Gap of a valence-bond solid of spins 5/2 and 2

An infinite chain repeats the sites A, B, C, of spins 5/2, 2, 5/2. H = Σhᵢ has P(7/2) + P(9/2) on AB, 3P(7/2) + P(9/2) on BC and P(3) + P(4) + P(5) on CA, where P(J) projects two neighbours on total spin J. Bound the bulk gap Δ.

All bounds are rounded outwards (lower ones down, upper ones up). The percentage width comes from the printed bounds, as does the percentage after “at least”, which is rounded down.

The ground state Ω has n = 2, 2, 3 spin-½ singlets on AB, BC, CA, which caps J at 5/2, 5/2, 2, and is unique by the AKLT argument. With x = Sᵢ·Sᵢ₊₁:
AB: J = 1/2, 3/2, 5/2, 7/2, 9/2 has x = −7, −11/2, −3, 1/2, 5, so h = −(x + 7)(2x + 11)(x + 3)(6x − 35)/10080
BC: J = 1/2, 3/2, 5/2, 7/2, 9/2 has x = −7, −11/2, −3, 1/2, 5, so h = −(x + 7)(2x + 11)(x + 3)(182x − 955)/90720
CA: J = 0, 1, 2, 3, 4, 5 has x = −35/4, −31/4, −23/4, −11/4, 5/4, 25/4, so h = (4x + 35)(4x + 31)(4x + 23)(48x² − 408x + 755)/12902400

Upper bounds. The single mode ΣuᵢSᵢᶻΩ is orthogonal to Ω. Sᵢᶻ raises a bond's total spin J by at most 1, so the bond costs K|uᵢ − uᵢ₊₁|², with K the product of the top J's probability, the mean squared matrix element and the first penalty. Correlations are ⟨SᵢᶻSⱼᶻ⟩ = (Sᵢ+1)(Sⱼ+1)/3 times −n/(n+2) for each bond between.
bond | J: probability | squared element | K | −n/(n+2)
AB | 1/2: 3/10, 3/2: 21/50, 5/2: 7/25 | 5/2 → 7/2: 6/7 | 6/25 | −1/2
BC | 1/2: 3/10, 3/2: 21/50, 5/2: 7/25 | 5/2 → 7/2: 6/7 | 18/25 | −1/2
CA | 0: 2/9, 1: 7/15, 2: 14/45 | 2 → 3: 27/20 | 21/50 | −3/5
For uᵢ = (−1)ⁱ a cell has energy 138/25 and squared norm 563/17, so Δ ≤ 0.167. Multiplying uᵢ by 3, 1, 0 on A, B, C changes these to 417/50 and 4219/68, so Δ ≤ 0.135. Optimizing a plane wave that alters Ω's matrix-product tensors on 1, 2, 3 sites (23, 117, 602 parameters, 3 s) gives Δ ≤ 0.135, 0.104, 0.0957 at a phase per cell of π. On 2 sites, waves with Sᶻ = 0, 1, 2 give 0.104, 0.104, 0.268.

On three sites the penalized spins of the two bonds overlap by 6j symbols. The lowest sectors of h₁ + h₂ with several states in which both bonds can be penalized:
sites | total spin | bond spins | overlaps | least nonzero level
ABC | 2 | 7/2,9/2 × 7/2,9/2 | [[17/45,2√5/63], [2√5/63,1/126]] | 0.7777
ABC | 3 | 7/2,9/2 × 7/2,9/2 | [[38/63,4√11/63], [4√11/63,5/126]] | 9604E⁴ − 57624E³ + 103047E² − 70756E + 15741 = 0, E = 0.4409
ABC | 4 | 7/2,9/2 × 7/2,9/2 | [[2/3,4√5/21], [4√5/21,5/42]] | 28812E⁴ − 172872E³ + 286013E² − 157388E + 16335 = 0, E = 0.1337
ABC | 5 | 7/2,9/2 × 7/2,9/2 | [[23/63,2√455/63], [2√455/63,5/18]] | 196E³ − 1176E² + 1899E − 844 = 0, E = 0.7469
BCA | 1 | 7/2 × 3 | [[√70/35]] | 35E² − 140E + 99 = 0, E = (70 − √1435)/35
BCA | 2 | 7/2,9/2 × 3,4 | [[22√7/105,8√5/105], [√35/42,1/42]] | 8575E⁴ − 51450E³ + 94073E² − 67746E + 16551 = 0, E = 0.5449
BCA | 3 | 7/2,9/2 × 3,4,5 | [[29√210/630,13√2/42,√33/63], [√2310/126,√22/42,√3/126]] | (E − 1)(48020E⁴ − 288120E³ + 475741E² − 264012E + 29700) = 0, E = 0.1490
BCA | 4 | 7/2,9/2 × 3,4,5 | [[√154/42,3√10/14,√35/21], [√770/42,3√2/14,√7/42]] | (E − 1)(588E³ − 3528E² + 5639E − 2420) = 0, E = 0.6998
CAB | 1 | 3 × 7/2 | [[√70/35]] | 35E² − 70E + 33 = 0, E = (35 − √70)/35
CAB | 2 | 3,4 × 7/2,9/2 | [[22√7/105,√35/42], [8√5/105,1/42]] | 8575E⁴ − 34300E³ + 48391E² − 28182E + 5517 = 0, E = 0.4030
CAB | 3 | 3,4,5 × 7/2,9/2 | [[29√210/630,√2310/126], [13√2/42,√22/42], [√33/63,√3/126]] | (E − 1)(48020E⁴ − 192080E³ + 249557E² − 114954E + 9900) = 0, E = 0.1104
CAB | 4 | 3,4,5 × 7/2,9/2 | [[√154/42,√770/42], [3√10/14,3√2/14], [√35/21,√7/42]] | (E − 1)(E − 2)(196E² − 392E + 165) = 0, E = (14 − √31)/14
Over all sectors, listed or not, the nonzero levels are at least 0.1337 on ABC; 0.1489 on BCA; 0.1103 on CAB. As H² ≥ Σ(hᵢ + hᵢ₊₁)² − Σhᵢ², and h² is at most its largest weight times h, H² ≥ γH holds with γ, set by BC, equal to 0.1337 + 0.1489 − 3, which is not positive.

Lower bounds. Let εₘ be the least nonzero level of m consecutive terms with open ends. Terms more than 1 apart commute, so their products are ≥ 0, and ‖h‖ ≤ 3. Squaring the block and adding its translates, as Knabe did, then gives Δ ≥ (mεₘ − 3)/(m − 1), which no length below makes positive. More flexibly, a semidefinite program makes Σᵢⱼhᵢhⱼ/(m − |i − j|) − γΣhᵢ/m + Y⊗1 − 1⊗Y ≥ 0 on the block, where Y acts on the excited states of m − 1 terms, within each total spin. Over all translates Y cancels and only distant products are missing, so H² ≥ γH and Δ ≥ γ.
m | largest matrix | εₘ ≥ | its total spin and sites | unknowns in Y | γ | seconds
2 | 5 | 0.1103 | 3, CAB | 7 | fails (≈ −1.0) | 0.07
3 | 22 | 0.1110 | 3/2, CABC | 139 | fails (≈ −0.087) | 0.4
4 | 105 | 0.1122 | 7/2, ABCAB | 2958 | 0.0696 | 11
5 | 470 | 0.1101 | 2, CABCAB | – | not run | 3

What mattered at m = 4. Each version of that inequality is limited by a worst block state (uncertified), whose products at distance 0, 1, … add up to about the best γ, in units of its energy. With Y = 0 it has 11, 43, 37, 9% of its energy on successive terms, whereas Y forces equal shares, on average over where the block starts.
version | % of its energy in the leading parts of h | products by distance | γ
Y = 0 | CA(3): 35, AB(7/2): 32, BC(7/2): 17, CA(4): 7, the rest: 9 | 1.329, −1.722, 0.183, 0.003 | none
no products beyond distance 1 | AB(7/2): 29, CA(3): 29, BC(7/2): 19, CA(4): 9, the rest: 14 | 1.378, −1.682 | none
full | CA(3): 38, AB(7/2): 36, BC(7/2): 14, CA(4): 5, the rest: 7 | 1.2754, −1.3967, 0.1814, 0.0096 | 0.0696

So 0.0696 ≤ Δ ≤ 0.0957, a width of 27% of the upper bound. The bound from the best explicit u above is too high by at least 41%.